Local energies of the spin-½ Heisenberg three-leg ladder

Each cell n ∈ ℤ has spins aₙ, bₙ and cₙ of length ½ (ħ = 1), and

H = Σₙ [aₙ·aₙ₊₁ + bₙ·bₙ₊₁ + cₙ·cₙ₊₁ + aₙ·bₙ + bₙ·cₙ].

Bound the ground-state energy per cell, e, by Barta's inequality with Jastrow functions.

Bounds are rounded outwards (lower ones down, upper ones and ⟨H⟩ up). Gaps come from the printed bounds.

Turning a₁, c₁, b₂, a₃, c₃, b₄, … by π about z leaves no positive off-diagonal element. The ground state is then nonnegative, so for any ψ > 0, e is an average of the local energy Hψ/ψ per cell over configurations, and at least its minimum. A pattern lists the sites in the order a₁, b₁, c₁, a₂, … and repeats.

For ψ = 1 the local energy is 1.25 on ↑↑↑, 0.25 on ↑↑↓, −0.75 on ↑↓↑, −0.25 on ↑↑↑↑↑↓, −2.25 on ↑↑↓↑↓↑, −2.75 on ↑↑↓↓↓↑ and −3.75 on ↑↓↑↓↑↓, and a search of all patterns finds nothing lower than −3.75.

For ψ = Πₙ u^(2 (aᶻₙbᶻₙ + bᶻₙcᶻₙ)), lowering aᶻₙ and raising aᶻₙ₊₁ multiplies ψ by u^(−2bᶻₙ + 2bᶻₙ₊₁); lowering bᶻₙ and raising bᶻₙ₊₁, by u^(−2aᶻₙ − 2cᶻₙ + 2aᶻₙ₊₁ + 2cᶻₙ₊₁); lowering cᶻₙ and raising cᶻₙ₊₁, by u^(−2bᶻₙ + 2bᶻₙ₊₁); lowering aᶻₙ and raising bᶻₙ, by u^(2cᶻₙ); lowering bᶻₙ and raising cᶻₙ, by u^(−2aᶻₙ) (with the values before the move).

pattern | local energy | at u = 13/16
↑↑↑ | 1.25 | 1.2500
↑↑↓ | 0.75 − 0.5u⁻¹ | 0.1346
↑↓↑ | 0.25 − u | −0.5625
↑↑↑↑↑↓ | −0.25u⁻¹ | −0.3077
↑↑↑↓↓↓ | −0.25 − 0.5u⁻⁴ − u⁻² | −2.9121
↑↑↓↓↓↑ | −1.25 − 0.5(u⁻² + u⁻¹ + u²) | −2.9529
↑↓↑↓↑↓ | −1.25 − u − u² − 0.5u⁴ | −2.9406

Each piece of the local energy depends on at most six consecutive spins, so a configuration is a path through overlapping words, and the lowest is a cycle. The table shows a few, including the lowest from a search of them all, the pattern ↑↑↓↓↓↑, so e ≥ −2.9529.

For ψ = Πₙ u^(2 (aᶻₙbᶻₙ + bᶻₙcᶻₙ)) v^(2 (bᶻₙaᶻₙ₊₁ + cᶻₙbᶻₙ₊₁)), lowering aᶻₙ and raising aᶻₙ₊₁ multiplies ψ by u^(−2bᶻₙ + 2bᶻₙ₊₁) v^(−2bᶻₙ₋₁ + 2bᶻₙ); lowering bᶻₙ and raising bᶻₙ₊₁, by u^(−2aᶻₙ − 2cᶻₙ + 2aᶻₙ₊₁ + 2cᶻₙ₊₁) v^(−2cᶻₙ₋₁ + 2cᶻₙ − 2aᶻₙ₊₁ + 2aᶻₙ₊₂); lowering cᶻₙ and raising cᶻₙ₊₁, by u^(−2bᶻₙ + 2bᶻₙ₊₁) v^(−2bᶻₙ₊₁ + 2bᶻₙ₊₂); lowering aᶻₙ and raising bᶻₙ, by u^(2cᶻₙ) v^(−2bᶻₙ₋₁ + 2cᶻₙ₋₁ + 2aᶻₙ₊₁); lowering bᶻₙ and raising cᶻₙ, by u^(−2aᶻₙ) v^(−2cᶻₙ₋₁ − 2aᶻₙ₊₁ + 2bᶻₙ₊₁).

pattern | local energy | at u = 24/23, v = 5/4
↑↑↑ | 1.25 | 1.2500
↑↑↓ | 0.75 − 0.5u⁻¹v | 0.1510
↑↓↑ | 0.25 − uv³ | −1.7880
↑↑↑↑↑↓ | −0.25u⁻¹v⁻¹ | −0.1917
↑↑↑↓↓↓ | −0.25 − 0.5u⁻⁴v⁴ − u⁻²v² | −2.7146
↑↑↓↓↓↑ | −1.25 − 0.5(u⁻²v² + u⁻¹v⁻¹ + u²v⁻²) | −2.6993
↑↓↑↓↑↓ | −1.25 − uv⁻³ − u²v⁻² − 0.5u⁴v⁻⁴ | −2.72393

With words of eight spins, the search finds no cycle below the pattern ↑↓↑↓↑↓, so e ≥ −2.7240.

For ψ = Πₙ u^(2 (aᶻₙbᶻₙ + bᶻₙcᶻₙ)) v^(2 (aᶻₙaᶻₙ₊₁ + cᶻₙcᶻₙ₊₁)) w^(2 bᶻₙbᶻₙ₊₁), lowering aᶻₙ and raising aᶻₙ₊₁ multiplies ψ by u^(−2bᶻₙ + 2bᶻₙ₊₁) v^(−2aᶻₙ₋₁ + 2aᶻₙ₊₂); lowering bᶻₙ and raising bᶻₙ₊₁, by u^(−2aᶻₙ − 2cᶻₙ + 2aᶻₙ₊₁ + 2cᶻₙ₊₁) w^(−2bᶻₙ₋₁ + 2bᶻₙ₊₂); lowering cᶻₙ and raising cᶻₙ₊₁, by u^(−2bᶻₙ + 2bᶻₙ₊₁) v^(−2cᶻₙ₋₁ + 2cᶻₙ₊₂); lowering aᶻₙ and raising bᶻₙ, by u^(2cᶻₙ) v^(−2aᶻₙ₋₁ − 2aᶻₙ₊₁) w^(2bᶻₙ₋₁ + 2bᶻₙ₊₁); lowering bᶻₙ and raising cᶻₙ, by u^(−2aᶻₙ) v^(2cᶻₙ₋₁ + 2cᶻₙ₊₁) w^(−2bᶻₙ₋₁ − 2bᶻₙ₊₁).

pattern | local energy | at u = 4/5, v = 3/4, w = 4/5
↑↑↑ | 1.25 | 1.2500
↑↑↓ | 0.75 − 0.5u⁻¹v⁻²w⁻² | −0.9861
↑↓↑ | 0.25 − uv⁻²w⁻² | −1.9722
↑↑↑↑↑↓ | 0.5 − 0.25u⁻¹v²w⁻² − 0.5v² | −0.0559
↑↑↓↓↓↑ | −0.75 − 0.5(u⁻²v² + u⁻¹v²w² + w² + u²v²) | −1.9145
↑↓↑↓↑↓ | −1.25 − uv²w² − u²v² − 0.5u⁴w² | −2.0291

With words of ten spins, the search finds no cycle below the pattern ↑↓↑↓↑↓, so e ≥ −2.0291.

A matrix-product state of bond dimension 32 gives e ≤ −1.800. Each row below optimizes one factor for every product of z components of its type and of even degree. Distances count places in the order above. The factors printed above were simplified, so a row of the same type can do better. A gap is the distance to −1.800 as a fraction of |e| ≈ 1.800.

products | factors | e ≥ | gap | some lowest patterns | ⟨H⟩ in ψ | time
pairs, distance ≤ 1 | 3 | −2.944 | 64% | ↑↑↑↓↓↓, ↑↑↓↓↓↑, ↑↓↑↓↑↓ | −1.401 | 0.02 s
pairs, distance ≤ 2 | 6 | −2.711 | 51% | ↑↑↑↓↓↓, ↑↑↓↓↓↑, ↑↓↑↓↑↓ | −1.111 | 0.02 s
pairs, distance ≤ 3 | 9 | −2.003 | 11% | ↑↓↑↓↑↓, ↑↑↑↑↑↑↓↓↓↓↓↓, ↑↑↓↑↑↓↓↓↑↓↓↑ | −1.666 | 0.09 s
pairs, distance ≤ 4 | 12 | −1.989 | 11% | ↑↑↓↓↓↑, ↑↓↑↓↑↓, ↑↓↓↓↑↑ | −1.663 | 0.2 s
pairs, distance ≤ 5 | 15 | −1.989 | 11% | ↑↑↓↓↓↑, ↑↓↑↓↑↓, ↑↓↓↓↑↑ | −1.662 | 1 s
degree ≤ 4, distance ≤ 3 | 12 | −1.994 | 11% | ↑↑↑↓↓↓, ↑↓↑↓↑↓, ↑↑↓↑↑↓↓↓↑↓↓↑ | −1.664 | 0.08 s
degree ≤ 4, distance ≤ 4 | 24 | −1.966 | 9.2% | ↑↓↑↓↑↓, ↑↑↑↑↓↓↓↓↑, ↑↑↓↓↓↓↓↑↑ | −1.671 | 0.6 s

So local energies and that state give −1.966 ≤ e ≤ −1.800. The lower bound comes from the optimized factors of the row “degree ≤ 4, distance ≤ 4”, by a separate certificate that is not printed. For comparison, locally translation-invariant density matrices on eleven spins give e ≥ −1.883 (1 s), a gap of 0.083, which is 2.0 times narrower than the 0.166 of local energies. Altogether, with those density matrices, −1.883 ≤ e ≤ −1.800.